¹³⁵I in the g7/2–d5/2–d3/2–h11/2–s1/2 shell model with a contact force

¹³⁵I is modelled as three protons outside an inert ¹³²Sn core, in the finite basis of the orbits 0g7/2, 1d5/2, 1d3/2, 0h11/2 and 2s1/2 at ε = 0, 1, 2.4, 2.8 and 3 MeV. They interact only through the contact force −C b³ δ(r₁ − r₂), for oscillator orbitals of length b, with C = 80 MeV. Bound the ground-state energy E, the lowest of 448 levels.

Bounds are rounded outwards (lower ones down, upper ones up). Gaps come from the printed numbers, and each set of other percentages is rounded to sum to 100%, counting any unlisted rest.

Some diagonal elements of the interaction V, in MeV:
g7/2–g7/2, J = 0, 2, 4, 6: −3.06, −0.73, −0.36, −0.18
g7/2–d5/2, J = 1…6: 0, −0.10, 0, −0.22, 0, −0.59
g7/2–d3/2, J = 2…5: −0.86, 0, −0.27, 0
d5/2–d5/2, J = 0, 2, 4: −2.80, −0.64, −0.27
d5/2–d3/2, J = 1…4: 0, −0.32, 0, −1.07
d3/2–d3/2, J = 0, 2: −1.86, −0.37
Between J = 0 pairs in g7/2, d5/2, d3/2, h11/2, s1/2, V ≈ [−3.06, −1.45, −1.18, −3.24, −0.74; −1.45, −2.80, −2.28, −1.68, −1.04; −1.18, −2.28, −1.86, −1.37, −0.85; −3.24, −1.68, −1.37, −3.79, −0.85; −0.74, −1.04, −0.85, −0.85, −2.56].

Average over all determinants of (g7/2)³. Pair counts times means of the unrounded V are 3·(−0.438) for g7/2–g7/2. With Σε = 0, this centroid gives E ≤ −1.31.

H is the sum over 3 pairs of V + (ε₁ + ε₂)/2, whose lowest eigenvalues are at least −7.664 (J = 0⁺), −1.825 (J = 2⁺), −1.543 (J = 0⁺) and −0.740 (J = 4⁺). So E ≥ 3·(−7.664) ≥ −23.00. By Sasaki's bound one pair state holds at most (3 − 1)/2 = one pair, so filling the multiplets gives E ≥ 1·(−7.664) + 2·(−1.825) ≥ −11.32.

Minimizing ⟨H⟩ over two-body density matrices that obey necessary conditions gives a lower bound. Coupled to good angular momentum, the matrix has 160 entries. D, Q and G require ⟨O†O⟩ ≥ 0 for O = aa, a†a† and a†a, and T1 and T2 require ⟨O†O + OO†⟩ ≥ 0 for a†a†a† and a†a†a, in blocks labelled by the rank and parity of O. Where a row's optimum clearly violates a block not yet imposed, one is named.
conditions | blocks, largest size | E ≥ | gap | violated eigenvalue | time
D | 17, 9 | −23.00 | 334% | G(1⁺): −0.14 | 30 ms
DQ | 34, 9 | −23.00 | 334% | G(1⁺): −0.14 | 70 ms
DG | 37, 14 | −9.77 | 69% | T2(3/2⁺): −0.0030 | 0.1 s
DQG | 54, 14 | −9.77 | 69% | T2(3/2⁺): −0.0030 | 0.2 s
+T1 | 81, 37 | −9.77 | 69% | T2(3/2⁺): −0.0030 | 1 s
+T2 | 112, 118 | −9.75 | 69% | – | 19 s
From above, Hartree–Fock (0.1 s) gives −1.98 and diagonalization in the better parity sector (245 states, 9 ms) gives −6.31. So −9.75 ≤ E ≤ −6.31 MeV, with the lower bound from the +T2 row, whose own certificate isn't printed. Gaps to that upper bound are shares of 5.00 MeV, the trial state's gain below the centroid.

In the trial state, the DQG certificate's squares make up its gap of 3.46 MeV (G 100%, D under 1%). Of its 20 G blocks, these matter most. Listed, from unrounded values, are the lowest eigenvalue at the DQ optimum, the MeV lost if the block is dropped, its squares' value in the trial state, and the main transitions in its leading square.
block | eigenvalue | loss | value | transitions
(1⁺) | −0.14 | 0.49 | 0.79 | 44% h11/2→h11/2, 30% d5/2→d5/2, 6% d3/2→d5/2
(3⁺) | −0.14 | 0.19 | 0.71 | 40% h11/2→h11/2, 28% d5/2→d5/2, 10% s1/2→d5/2
(5⁺) | −0.14 | 0.11 | 0.47 | 74% h11/2→h11/2, 10% d5/2→g7/2, 8% g7/2→g7/2

The orbits' occupations (uncertified), and the number of pairs in the fullest J = 0 state, with I the total spin:
optimum | g7/2 | d5/2 | d3/2 | h11/2 | s1/2 | pairs | ⟨I²⟩
DQ | 1.15 | 0.64 | 0.31 | 0.78 | 0.12 | 3.00 | −52.7
DQG | 1.53 | 0.60 | 0.23 | 0.56 | 0.08 | 1.43 | 0.0
+T1 | 1.53 | 0.60 | 0.23 | 0.56 | 0.08 | 1.43 | 0.0
+T2 | 1.51 | 0.61 | 0.23 | 0.57 | 0.08 | 1.43 | 0.0
Hartree–Fock | 2.99 | 0.01 | 0.001 | 0 | 0 | 0.25 | 14.9
diagonalization | 1.95 | 0.45 | 0.16 | 0.38 | 0.05 | 0.88 | 15.8
The +T2 optimum is still no state, as an odd number of nucleons has ⟨I²⟩ ≥ 3/4.

With ⟨H⟩ ≤ −6.31 added, the last rung proves that the lowest state has, on average, 0.08 to 2.92 nucleons in g7/2, 0.00 to 2.31 in d5/2, 0.00 to 1.47 in d3/2, 0.00 to 1.96 in h11/2 and 0.00 to 1.09 in s1/2. So g7/2 holds at least 0.08 fewer than the 3 of simple filling.